The mixture A₃B₃C₂ in a three-dimensional trap, with Coulomb forces

Three bosons A of mass 4, three bosons B of mass 1 and two bosons C of mass 4 move in ℝ³, each with p²/2m + ½mx² (ħ = ω = 1). A pair at distance r has V = 0.25/r for AA, V = 0.25/r for AB, V = 0.75/r for AC, V = 0.25/r for BB, V = 0.75/r for BC and V = 2.25/r for CC. E is the ground-state energy.

Bounds, including those on the pairs' levels, are rounded outwards (lower ones down, upper ones up). The gap and its percentage come from the printed numbers.

The total mass is 12 + 3 + 8 = 23. Post's identity makes H − 3/2 a sum of pair terms ½wp² + ½kr² + V, with k = mm′/23 and w = (m + m′)²/(23mm′). Bazley's projection certifies their levels.
pair | number | k | w | √(wk) | first order | level ≥
AA | 3 | 16/23 | 4/23 | 0.3478 | 0.5217 + 0.3989 | 0.8746
AB | 9 | 4/23 | 25/92 | 0.2174 | 0.3261 + 0.2523 | 0.5490
AC | 6 | 16/23 | 4/23 | 0.3478 | 0.5217 + 1.1968 | 1.4170
BB | 3 | 1/23 | 4/23 | 0.08696 | 0.1304 + 0.1995 | 0.2911
BC | 6 | 4/23 | 25/92 | 0.2174 | 0.3261 + 0.7569 | 0.8909
CC | 1 | 16/23 | 4/23 | 0.3478 | 0.5217 + 3.5905 | 2.5916
So E ≥ 1.5 + 3 × 0.8746 + 9 × 0.5490 + 6 × 1.4170 + 3 × 0.2911 + 6 × 0.8909 + 2.5916 = 26.3771.

The internal kinetic energy of A₃, B₃ and C₂ can be reshared, since any normalized mix of pᵢ − P/N, pⱼ − P′/N′ and two species' relative momentum is conjugate to r, with P and P′ their total momenta. A share s from N bosons of total mass M gives like pairs w = 4s/M, and n unlike pairs √w = Σ√(s(N − 1)²/Mn) + √((M + M′)²/23MM′n). A gives 0.59 (was 12/23) to AA, 0.14 (was 3/23) to AB and 0.27 (was 8/23) to AC; B gives 0.6 (was 12/23) to AB, 0.12 (was 3/23) to BB and 0.28 (was 8/23) to BC; C gives 0.54 (was 12/23) to AC, 0.14 (was 3/23) to BC and 0.32 (was 8/23) to CC (1.4 s to optimize).
pair | w, rounded down | √(wk) | first order | level ≥
AA | 0.59 × 1/3 ≥ 0.19666 | 0.36987 | 0.5548 + 0.3869 | 0.9003
AB | [√(0.14 × 1/27) + √(0.6 × 4/27) + √(25/828)]² ≥ 0.29584 | 0.2268 | 0.3402 + 0.2470 | 0.5599
AC | [√(0.27 × 1/18) + √(0.54 × 1/48) + √(25/828)]² ≥ 0.16184 | 0.3355 | 0.5033 + 1.2185 | 1.4049
BB | 0.12 × 4/3 ≥ 0.16000 | 0.08341 | 0.1251 + 0.2037 | 0.2874
BC | [√(0.28 × 2/9) + √(0.14 × 1/48) + √(121/3312)]² ≥ 0.24461 | 0.20625 | 0.3094 + 0.7771 | 0.8800
CC | 0.32 × 1/2 ≥ 0.16000 | 0.3336 | 0.5004 + 3.6661 | 2.5786
Now E ≥ 1.5 + 3 × 0.9003 + 9 × 0.5599 + 6 × 1.4049 + 3 × 0.2874 + 6 × 0.8800 + 2.5786 = 26.3902.

From above take exp(−½Σar²), with a = 0.54 for AA, 0.14 for AB, 0.35 for AC, 0.024 for BB, 0.063 for BC and −0.013 for CC. A pair has ⟨r²⟩ = (3/2)R and ⟨1/r⟩ = 2/√(πR), where R is its resistance in a network of conductances a. Modes within A have stiffness 3 × 0.54 + 3 × 0.14 + 2 × 0.35 = 2.74, within B have stiffness 3 × 0.14 + 3 × 0.024 + 2 × 0.063 = 0.618 and within C have stiffness 3 × 0.35 + 3 × 0.063 − 2 × 0.013 = 1.213. Energies are rounded up.
pair | R | (3/4)a(1/m + 1/m′) | (3/4)kR | ⟨V⟩ | all such pairs
AA | 2/2.74 ≈ 0.7299 | 0.2025 | 0.3809 | 0.3302 | 2.7408
AB | (2/3)/2.74 + (2/3)/0.618 + 1/1.580 ≈ 1.955 | 0.1313 | 0.2550 | 0.2018 | 5.2929
AC | (2/3)/2.74 + (1/2)/1.213 + 1/2.3908 ≈ 1.0738 | 0.1313 | 0.5603 | 0.8167 | 9.0498
BB | 2/0.618 ≈ 3.236 | 0.0360 | 0.1056 | 0.1569 | 0.8955
BC | (2/3)/0.618 + (1/2)/1.213 + 1/1.166 ≈ 2.349 | 0.0591 | 0.3064 | 0.5522 | 5.5062
CC | 2/1.213 ≈ 1.6488 | −0.0048 | 0.8603 | 1.9773 | 2.8328
With the centre of mass, E ≤ 27.8180.

So 26.3902 ≤ E ≤ 27.8180. The gap 1.4278 is 11% of the trial state's Σ|⟨V⟩| = 13.5, and resharing gained little. Gaussians of the unrounded widths overshoot the reshared levels by totals of 0.0386 for AA, 0.0936 for AB, 0.5108 for AC, 0.0366 for BB, 0.3402 for BC and 0.3318 for CC, leaving 0.0762 for the trial state's extra kinetic energy and rounding.

Scaling every V gives:
V for AB | A's share to AB | Post | reshared | upper
0.05/r | 0.14 | 15.543 | 15.555 | 15.677
1/r | 0.14 | 53.656 | 53.658 | 60.388